How much do the electrons of Lr¹⁸⁺ repel?

The lawrencium ion Lr¹⁸⁺ has 85 electrons and a fixed nucleus, with H = Σᵢ(−½∇ᵢ² − 103/rᵢ) + W (continuum, nonrelativistic, atomic units), where W sums 1/rᵢⱼ over 3570 pairs. Bound ⟨W⟩ and ⟨Σ1/rᵢ⟩ in an exact ground state, of energy E.

Bounds are rounded outwards (lower ones down, upper ones up). The gap and percentages come from the printed numbers.

The Hartree–Fock determinant [Xe] 4f¹⁴ 5d¹⁰ 5f⁷ ⁸S° gives E ≤ −33455. So for any number t, a lower bound L on H + tW gives, in the ground state, t⟨W⟩ ≥ L − E ≥ L + 33455. Smearing the 85 electrons to Gaussians of width s lowers their repulsion, and their difference from a screening charge (charges q shaped like exp(−r²/a²)) has a positive Coulomb energy. Dropping that square gives Onsager's inequality W ≥ Σᵢu(rᵢ) − D, with u(r) = maxₛ[Σq erf(r/√(a² + s²))/r − 1/(√(2π)s)] and D = ΣΣqq′/√(π(a² + a′²)). That leaves independent electrons, whose lowest levels we add up. At t = 0, (q, a) = (3.2, 0.019), (13.2, 0.066), (34.2, 0.2), (34, 0.53) gives D ≤ 11694.67 (the unrounded sum of self-energies near 215, 1053, 2333, 870 and cross terms near 694, 615, 231, 2419, 948, 2316). At a few radii, with one term for each Gaussian and the smeared electron's self-energy last, adding the terms as rounded:

r | best s | u(r) | screened charge 103 − ru
0.01 | 0.011 | 154 + 221 + 193 + 72 − 36 = 604 | 97.0
0.03 | 0.016 | 97 + 206 + 191 + 72 − 25 = 541 | 86.8
0.1 | 0.034 | 32.0 + 124.5 + 175.9 + 71.4 − 11.7 = 392.1 | 63.8
0.3 | 0.081 | 10.7 + 44.0 + 108.4 + 64.7 − 4.9 = 222.9 | 36.1
1 | 0.32 | 3.20 + 13.20 + 34.19 + 33.24 − 1.25 = 82.58 | 20.4

Lower bounds on the filled levels of −½∇² − 103/r + u are 1s² −4716.00, 2s² −854.58, 2p⁶ −832.32, 3s² −236.58, 3p⁶ −225.05, 3d¹⁰ −202.91, 4s² −74.51, 4p⁶ −68.85, 4d¹⁰ −58.06, 4f¹⁴ −43.01, 5s² −27.64, 5p⁶ −25.19, 5d¹⁰ −20.71, 5f⁷ −14.99, so E ≥ −22250.95 − 11694.67 ≥ −33946. That gap, 491 or 1.5% of the upper bound's size, gets divided by t, so t can't be small, while a large t distorts the atom.

The ground state's kinetic energy is |E| (virial theorem), so rescaling it gives the sharper 2|E| − t⟨W⟩ ≤ 2√(|E||L|). As |E| − √(|E||L|) grows with |E| here, 33455 may stand for |E|. The table shows both versions.

t | L | ⟨W⟩, plain | ⟨W⟩, rescaled
−1 | −47741 | ≤ 14286 | ≤ 13020
−0.95 | −46928 | ≤ 14183 | ≤ 12986
−0.7 | −43048 | ≤ 13705 | ≤ 12842
−0.5 | −40176 | ≤ 13442 | ≤ 12828
−0.3 | −37517 | ≤ 13540 | ≤ 13153
−0.2 | −36269 | ≤ 14070 | ≤ 13786
−0.1 | −35078 | ≤ 16230 | ≤ 16038
0.07 | −33191 | ≥ 3771 | ≥ 3778
0.15 | −32372 | ≥ 7220 | ≥ 7279
0.2 | −31884 | ≥ 7855 | ≥ 7949
0.3 | −30963 | ≥ 8306 | ≥ 8467
0.5 | −29393 | ≥ 8124 | ≥ 8386
0.7 | −28167 | ≥ 7554 | ≥ 7879

At t = −0.5, with u and D multiplied by 0.5, (q, a) = (2.5, 0.016), (9.8, 0.053), (30.6, 0.14), (41.9, 0.34) gives 0.5D ≤ 7303.85 (the unrounded sum of self-energies near 77.9, 361, 1334, 1030 and cross terms near 250, 306, 174, 1130, 673, 1967) and, per electron, the lower bounds 1s² −4970.84, 2s² −1056.19, 2p⁶ −1043.91, 3s² −385.87, 3p⁶ −378.81, 3d¹⁰ −365.34, 4s² −183.00, 4p⁶ −179.04, 4d¹⁰ −171.53, 4f¹⁴ −161.02, 5s² −104.22, 5p⁶ −102.03, 5d¹⁰ −97.93, 5f⁷ −92.38, so H + tW ≥ −32871.92 − 7303.85 ≥ −40176. Hence ⟨W⟩ ≤ 2(33455 − √(33455 × 40176))/(−0.5) ≤ 12828.

At t = 0.3, with u and D multiplied by 1.3, (q, a) = (4.1, 0.022), (16.4, 0.082), (36.8, 0.27), (22.8, 0.88) gives 1.3D ≤ 12234.65 (the unrounded sum of self-energies near 396, 1701, 2601, 306 and cross terms near 1162, 817, 156, 3137, 621, 1337) and, per electron, the lower bounds 1s² −4610.74, 2s² −776.01, 2p⁶ −748.81, 3s² −183.65, 3p⁶ −170.19, 3d¹⁰ −144.39, 4s² −39.07, 4p⁶ −33.14, 4d¹⁰ −22.05, 4f¹⁴ −7.10, 5s² −5.28, 5p⁶ −3.30, 5d¹⁰ −0.18, 6s² −0.05, 6p³ −0.01, 7s² −0.01, so H + tW ≥ −18727.89 − 12234.65 ≥ −30963. Hence ⟨W⟩ ≥ 2(33455 − √(33455 × 30963))/0.3 ≥ 8467.

So 8467 ≤ ⟨W⟩ ≤ 12828, around the determinant's 11311. The width is 39% of that value and 8.9 times the energy gap, and rescaling removed 15% of the plain interval. The virial theorem also gives 103⟨Σ1/rᵢ⟩ = ⟨W⟩ + 2|E|, so ⟨Σ1/rᵢ⟩ is between (8467 + 66910)/103 ≥ 731 and (12828 + 67892)/103 ≤ 784. The determinant has 2 × 102.4 + 2 × 24.4 + 6 × 24.5 + 2 × 9.7 + 6 × 9.7 + 10 × 9.7 + 2 × 4.5 + 6 × 4.4 + 10 × 4.3 + 14 × 4.1 + 2 × 2.2 + 6 × 2.1 + 10 × 2.0 + 7 × 1.7 ≈ 760, subshell by subshell. The ratio of repulsion to nuclear attraction, ⟨W⟩/(⟨W⟩ + 2|E|), lies between 0.110 and 0.161.